Random isotopes in a harmonic diamond lattice: the zero-point energy

Atoms of mass 1 on the infinite diamond lattice have one displacement x each. A site has 4 neighbours. A bond costs ½K(x_i − x_j)², with K = 1. Independently, with probability 1/2, each atom has its mass multiplied by 1/2.
Bound the quantum ground-state energy per atom, e, with ħ = 1.

Bounds and ranges, including those in percent, are rounded outwards (lower ends down, upper ends up). Gaps and other percentages come from the printed bounds.

Let ξ = 1 or 2 be the factor on an atom's inverse mass, so that ξ_k = ⟨ξᵏ⟩ = 3/2, 5/2, 9/2, 17/2, 33/2. With D the force-constant matrix in mass-weighted coordinates, e = ½ tr √D per atom. This is 0.96175 to 0.96181 if every ξ = 1, and 1.36012 to 1.36021 if every ξ = 2. It is jointly concave in the ξ's and, as a trace norm, jointly convex in their square roots. By Jensen's inequality, the uniform crystal with ξ = 3/2 gives e ≤ 1.1780, and that with ξ = 1.457 ≤ ⟨√ξ⟩² gives e ≥ 1.1608. The latter is also the energy of two pure domains, up to rounding.

At most μ₀ = 1 mode per atom can have ω > 0. The moments μ_k = tr Dᵏ per atom are sums over closed walks on the atoms. Staying has the weight 4/m, and stepping along a bond −K/m. Using one atom j times brings a factor ξ_j:
μ₁ = 4ξ₁ = 6
μ₂ = 16ξ₂ + 4ξ₁² = 49
μ₃ = 64ξ₃ + 48ξ₁ξ₂ = 468
μ₄ = 256ξ₄ + 256ξ₁ξ₃ + 132ξ₂² + 24ξ₁²ξ₂ = 4864
μ₅ = 1024ξ₅ + 1280ξ₁ξ₄ + 1360ξ₂ξ₃ + 240ξ₁²ξ₃ + 240ξ₁ξ₂² = 53196

Now 2e sums ω over the modes, and μ_k sums ω²ᵏ. By Hölder's inequality, e ≤ ½√(μ₀μ₁) ≤ 1.2248 and e ≥ ½√(μ₁³/μ₂) ≥ 1.0497. Polynomials that are nonnegative for ω ≥ 0 and have no odd power beyond ω, summed over the modes, do better:
(ω − 2)²(ω − 3)²(ω² + 10ω + 31) = ω⁶ − 32ω⁴ + 583ω² − 1500ω + 1116 ≥ 0, so 3000e ≤ 1116μ₀ + 583μ₁ − 32μ₂ + μ₃, or e ≤ 1.1714.
ω(ω − 3)⁴(ω³ + 12ω² + 52.2ω + 86.4) = ω⁸ − 37.8ω⁶ + 567ω⁴ − 5103ω² + 6998.4ω ≥ 0, so 13996.8e ≥ 5103μ₁ − 567μ₂ + 37.8μ₃ − μ₄, or e ≥ 1.1189.

Such polynomials with n double roots need the moments up to μ_2n, and the best roots are Gauss nodes. The moments are exact, from an expansion in the fluctuations of ξ with the listed number of terms.
n | μ_2n/μ_(2n−1) | terms | e ≥ | e ≤ | gap/upper bound | seconds from n − 1 to n
2 | 10.4 | 112 | 1.136 | 1.170 | 2.9% | 0.002
3 | 11.3 | 730 | 1.1533 | 1.1641 | 0.93% | 0.004
4 | 11.8 | 4366 | 1.1581 | 1.1627 | 0.40% | 0.01
5 | 12.2 | 25504 | 1.15993 | 1.16218 | 0.19% | 0.07
6 | 12.5 | 146724 | 1.16075 | 1.16198 | 0.11% | 0.5
7 | 12.7 | 833780 | 1.16115 | 1.16189 | 0.064% | 3
In all, 1.16115 ≤ e ≤ 1.16189.

The random mixture lies 0.01% to 0.09% above two pure domains, so zero-point motion strictly favours demixing. At other probabilities, with n = 6 or the domains for the lower bound:
probability | μ₁ | μ₂ | e ≥ | e ≤ | excess over domains
0.1 | 4.4 | 25.64 | 1.00158 (domains) | 1.00212 | at most 0.054%
0.25 | 5 | 34.25 | 1.06134 (domains) | 1.06220 | at most 0.081%
0.75 | 7 | 64.25 | 1.26052 (domains) | 1.26137 | at most 0.067%
0.9 | 7.6 | 73.64 | 1.32028 (domains) | 1.32081 | at most 0.040%